Bose–Hubbard model on the anisotropic triangular lattice at fixed chemical potential: moment bootstrap

Each site of the infinite anisotropic triangular lattice (parallel chains, joined by zigzag bonds) holds any number of bosons, n = b†b. A site has 2 chain bonds and 4 zigzag bonds.
H = −Σ_chain (b_i†b_j + h.c.) − ½ Σ_zigzag (b_i†b_j + h.c.) + 6 Σ n_i(n_i − 1) − 11 Σ n_i.
Bound e, the lowest energy per site over all particle numbers.

Bounds and proved ranges are rounded outwards (lower ends down, upper ends up). Gaps come from the rounded bounds.

For a first lower bound, dropping (b_i − b_j)†(b_i − b_j) ≥ 0 from every bond leaves 6n(n − 1) − 15n on each site. For n = 0, 1, 2, … this convex function starts 0, −15, −18, −9, 12, so e ≥ −18.

Trial states give the upper bounds −13.868 from a mean-field product with ⟨n⟩ = 1.60 and |⟨b⟩| = 1.08; −13.928 from a product of clusters of 4 sites.

The bootstrap works with the moments of a large periodic lattice's ground state, which stays a ground state when averaged over the space group, complex conjugation and the global phase. Let 1 be a neighbour of site 0 across a chain bond and 2 be a neighbour across a zigzag bond, and average over the choices. Then
e = −11⟨n⟩ + 6⟨b†²b²⟩ − 2⟨b₀†b₁⟩ − 2⟨b₀†b₂⟩.
Minimizing this under constraints that the ground state obeys gives a lower bound. For any operators O, the matrix ⟨O†O′⟩ is positive (positivity), and ⟨[H, O]⟩ = 0 (stationarity). As no O can lower the energy, the matrix G(O, O′) = ½⟨O†[H, O′] + O′†[H, O]⟩ is positive too (stability). For example,
G(b, b) = 11⟨n⟩ − 12⟨b†²b²⟩ + 2⟨b₀†b₁⟩ + 2⟨b₀†b₂⟩
G(b†, b†) = −11 + 13⟨n⟩ + 12⟨b†²b²⟩ − 2⟨b₀†b₁⟩ − 2⟨b₀†b₂⟩
G(n, n) = 2⟨b₀†b₁⟩ + 2⟨b₀†b₂⟩
G(b², b²) = 10⟨b†²b²⟩ − 24⟨b†³b³⟩ + 4⟨b₀†²b₀b₁⟩ + 4⟨b₀†²b₀b₂⟩
G(b†b², b†b²) = −⟨b†²b²⟩ − 25⟨b†³b³⟩ − 12⟨b†⁴b⁴⟩ + 4⟨b₀†²b₀b₁⟩ + 4⟨b₀†²b₀b₂⟩ + 2⟨b₀†³b₀²b₁⟩ + 2⟨b₀†³b₀²b₂⟩
G(b†², b†²) = −20 + 104⟨n⟩ + 134⟨b†²b²⟩ + 24⟨b†³b³⟩ − 8⟨b₀†b₁⟩ − 8⟨b₀†b₂⟩ − 4⟨b₀†²b₀b₁⟩ − 4⟨b₀†²b₀b₂⟩
G(b, b†b²) = −⟨b†²b²⟩ − 12⟨b†³b³⟩ + 2⟨b₀†²b₀b₁⟩ + 2⟨b₀†²b₀b₂⟩

The first rung is positivity for the operators 1, b₀², b₀³, and b, b† and n on site 0 and its 6 neighbours. Later rungs add stationarity and stability, which grow with the moments in use, and these groups of operators with their adjoints (not counting any that the first rung has):
hops (12 operators): b_i†b_j, n_j on bonds at site 0
far (24 operators): b within two steps
cubics (62 operators): b_i, n_i b_i, n_i b_j, b_i†b_j² on the hops' bonds
pairs (25 operators): b_i², b_i b_j there
quartics (37 operators): b_i†²b_i², b_i†²b_i b_j, n_i n_j there
integers: ⟨O†(n₀ − m)(n₀ − m − 1)O′⟩ is positive, for m = 0…3 and O of degree 2 or less
Each dual certificate is checked in interval arithmetic. Its residual is controlled by a priori bounds ⟨b†ᵏbᵏ⟩ ≤ 2.3, 2.9, 2.5, 1.5, … for k = 1, 2, …, which follow from G(bᵏ, bᵏ) ≥ 0.

Each row keeps the earlier constraints. Where there was a choice, the first column shows the gap that each candidate would leave, and the best was taken. Gaps to −13.928 are relative to the size of the best trial state's hopping energy, which is 4.70.
gap if added | added | moments | largest matrix | e ≥ | gap | seconds (other candidates excluded)
– | first rung | 15 | 8 | −18.376 | 95% | 0.03
– | stationarity and stability | 26 | 8 | −18.376 | 95% | 0.03
hops 20%, far 95%, cubics 28%, pairs 95%, quartics 54%, integers 87% | hops | 154 | 20 | −14.855 | 20% | 0.1
far 20%, cubics 15%, pairs 16%, quartics 11%, integers 20% | quartics | 409 | 57 | −14.437 | 11% | 0.5
far 11%, cubics 10%, pairs 11%, integers 9.8% | integers | 409 | 57 | −14.387 | 9.8% | 0.8
far 9.8%, cubics 9.0%, pairs 9.7% | cubics | 1050 | 57 | −14.350 | 9.0% | 5
far 7.6%, pairs 8.9% | far | 1371 | 57 | −14.285 | 7.6% | 8
– | pairs | 1371 | 57 | −14.281 | 7.5% | 9
The last rung has 133 stationarity equations. Its gap is 17% without stability, 15%* without quartics, 11% without hops, 9.7% without cubics, 8.9% without far, 8.5% without integers, 7.6% without pairs and 7.6% without stationarity. An asterisk means that the solver stalled short of the optimum, and the entry is the best that was certified with those constraints or some of them.

Some optimal moments of the first and last rungs follow. They are uncertified, and quantities at an optimum use their unrounded values. Extremizing a moment on the last rung, with the energy held below the best trial state's, proves a range for it. A dash marks a first-rung moment that isn't in e, or a range that wasn't calculated.
moment | first rung | last rung | proved range
⟨n⟩ | 1.75 | 1.63 | 1.47 to 1.76
⟨b†²b²⟩ | 1.31 | 1.41 | 1.05 to 1.72
⟨b₀†b₁⟩ | 1.75 | 1.23 | 0.97 to 1.36
⟨b₀†b₂⟩ | 1.750 | 1.192 | –
⟨n₀n₁⟩ | – | 2.567 | –
⟨b†³b³⟩ | – | 0.406 | –
At the last optimum, G(b, b†b²)² ≤ G(b, b) G(b†b², b†b²) reads 0.300² ≤ 5.81 × 1.98. The density is strictly between 1 and 2, which excludes a Mott insulator of integer filling. In all, −14.281 ≤ e ≤ −13.928. Fitted to the last rung's moments, the operator A ≈ b₀ + 1.63n₀b₀ − 0.75 Σ_chain b_j − 0.35 Σ_zigzag b_j + 0.19n₀ Σ_chain b_j + 0.095n₀ Σ_zigzag b_j − 0.22 Σ_chain n_j b_j − 0.15 Σ_zigzag n_j b_j has ⟨A†A⟩ = 0.0038 before rounding, against 1.6 for its first term alone, so its square is a nearly tight constraint.

With stationarity, stability, hops, quartics and integers added, at other chemical potentials:
coefficient of Σ n | e ≥ | trial state's e | ⟨n⟩
−5 | −6.29 | −5.90 | 0.88 to 1.28
−8 | −9.91 | −9.52 | 1.08 to 1.56
−14 | −19.69 | −19.15 | 1.61 to 2.09
−17 | −25.72 | −25.14 | 1.85 to 2.34